Density-matrix conditions for a 12-site piece of the triangular lattice in the Hubbard model

The sites, with one orbital each, lie on a triangular grid:

         1
       2   3
 4   5   6
   7       8   9
10  11      12

The 17 nearest-neighbour bonds are 1–2–3, 4–5–6, 8–9, 10–11, 1–3, 2–5, 2–6, 3–6, 4–7, 5–7, 6–8, 7–10, 7–11, 8–12 and 9–12. The Hamiltonian is H = −Σ tᵢⱼhᵢⱼ + U Σ nᵢ↑nᵢ↓, where hᵢⱼ = Σσ (c†ᵢσ cⱼσ + h.c.) hops along a bond. The hopping tᵢⱼ is 0.5 on 6–8, and 1 on the other bonds, with U = 4.

We bound E₀, the lowest energy of this finite lattice model with 12 electrons and any spin, by minimizing ⟨H⟩ under conditions that every two-electron density matrix obeys. The dual solutions are verified in interval arithmetic.

Bounds are rounded outwards (lower ones down, upper ones up, after a tiny safety margin that can shift even round values). Gaps, gains and their percentages come from the printed numbers.

The one-electron levels are −3.177, −2.331, −2.003, −1.025, −0.126, 0.666, 1 (three times), 1.428, 1.623 and 1.944, so 12 free electrons close a shell below a gap of 0.334. The best determinant found, which breaks spin symmetry with |n↑ − n↓| up to 0.86, gives E₀ ≤ −5.544 and a Lanczos vector of spin 0 over 853,776 determinants gives E₀ ≤ −7.137, a correlation energy of 1.593.

Averaged over spin rotations and the four permutations of the sites that preserve H, the one- and two-electron density matrices have 2967 distinct entries, which fix ⟨H⟩ and are tied by ⟨Σnᵢ⟩ = 12 and ⟨c†c(Σnᵢ − 12)⟩ = 0. Condition D asks for ⟨A†A⟩ ≥ 0 for every combination A of products cc, which gives blocks of 78 singlet and 66 triplet pairs. Alone, it lets all 66 electron pairs take the ground state of two electrons with the one-body terms divided by 11. That energy is at least −0.5152 for a singlet and −0.5008 for a triplet, so E₀ ≥ 66×(−0.5152) = −34.0032. This puts 9.86 electrons in one orbital.

Q does the same for c†c†, and G for c†c less a constant, with 144 charge and 144 spin operators. T1 and T2 ask for ⟨A†A + AA†⟩ ≥ 0 with A made of ccc or of c†cc, in which three-electron terms cancel. Here their terms lie on at most two sites or on one of the 24 connected triples. Symmetry splits the blocks further.

conditions | largest block | seconds | E₀ ≥ | gap/correlation energy
DQ | 57 | 7.4 | −10.941 | 239%
DG | 102 | 12 | −8.421 | 81%
DQG | 102 | 13 | −8.147 | 63%
DQG + T1 | 132 | 17 | −7.837 | 44%
DQG + T2 terms within a bond | 102 | 13 | −8.109 | 61%
DQG + T2 terms on any two sites | 286 | 20 | −7.888 | 47%
DQG + T1 + T2 | 406 | 38 | −7.521 | 24%

The optima found violate the missing conditions by these lowest eigenvalues, for A with a unit vector of coefficients over distinct products of spin orbitals.

optimum | Q (singlet, triplet) | G (charge, spin) | T1 (spin ½, 3/2) | T2 (spin ½, 3/2)
D | −4.8, −4.8 | −20, −49 | −4.1, −3.6 | −32, −32
DQ | imposed | −0.48, −0.65 | −0.12, −0.058 | −0.71, −0.72
DG | −0.083, −0.020 | imposed | −0.062, −0.022 | −0.081, −0.049
DQG | imposed | imposed | −0.055, −0.046 | −0.076, −0.064
DQG + T1 | imposed | imposed | imposed | −0.031, −0.043

A most violated T2 operator at the DQG optimum has 1%, 74% and 25% of its weight on one, two and three sites. Of the 0.626 that T1 and T2 gain together, T1 alone brings 50% and T2 within bonds 6%. Taking one block out of DQG lowers its unrounded bound by 0.400 for G's spin block, 0.196 for Q's singlets, 0.171 for D's singlets, 0.081 for G's charge block and 0.010 for Q's triplets, and by under 0.001 for D's triplets. Some of the uncertified optimal moments compare with the symmetry-averaged trial state's as follows.

moment | DQ | DQG | all five | trial state
⟨n₁⟩ | 1.036 | 1.044 | 1.038 | 1.028
⟨n₂⟩ | 0.987 | 0.990 | 1.009 | 1.054
⟨n₃⟩ | 1.008 | 1.013 | 1.021 | 1.016
⟨n₄⟩ | 1.018 | 1.023 | 1.014 | 1.011
⟨n₅⟩ | 1.007 | 1.002 | 0.997 | 1.013
⟨n₁↑n₁↓⟩ | 0.075 | 0.110 | 0.121 | 0.126
⟨n₂↑n₂↓⟩ | 0.053 | 0.095 | 0.124 | 0.157
⟨n₃↑n₃↓⟩ | 0.054 | 0.091 | 0.111 | 0.118
⟨n₄↑n₄↓⟩ | 0.062 | 0.100 | 0.107 | 0.116
⟨n₅↑n₅↓⟩ | 0.068 | 0.117 | 0.139 | 0.158
⟨h₁₂⟩ | 0.783 | 0.791 | 0.815 | 0.737
⟨h₁₃⟩ | 1.131 | 0.898 | 0.933 | 1.127
⟨h₂₃⟩ | 0.531 | 0.505 | 0.440 | 0.348
⟨h₂₅⟩ | 0.839 | 0.781 | 0.849 | 0.986
⟨h₂₆⟩ | 0.678 | 0.595 | 0.539 | 0.443
⟨S₁·S₂⟩ | −0.400 | −0.205 | −0.207 | −0.143
⟨S₁·S₃⟩ | −0.845 | −0.279 | −0.289 | −0.381
⟨S₂·S₃⟩ | −0.166 | −0.022 | 0.012 | 0.059
⟨S₂·S₅⟩ | −0.403 | −0.145 | −0.187 | −0.238
natural occupation 5 | 1.811 | 1.616 | 1.606 | 1.682
natural occupation 6 | 1.052 | 1.029 | 1.072 | 1.353
natural occupation 7 | 0.470 | 0.538 | 0.520 | 0.593
natural occupation 8 | 0.351 | 0.461 | 0.463 | 0.271

As U varies, the first three rungs give these lower bounds.

U | best determinant | trial spin | E₀ ≤ | DQ | DG | DQG | last gap/correlation energy
−4 | −30.340 | 0 | −32.068 | −264.001 | −33.087 | −32.583 | 30%
1 | −12.866 | 0 | −13.072 | −13.780 | −13.222 | −13.148 | 37%
2 | −9.985 | 0 | −10.651 | −12.526 | −11.204 | −11.012 | 54%
4 | −5.544 | 0 | −7.137 | −10.941 | −8.421 | −8.147 | 63%
8 | −2.812 | 0 | −3.913 | −9.065 | −5.400 | −5.143 | 112%
16 | −1.407 | 0 | −2.040 | −7.018 | −2.975 | −2.861 | 130%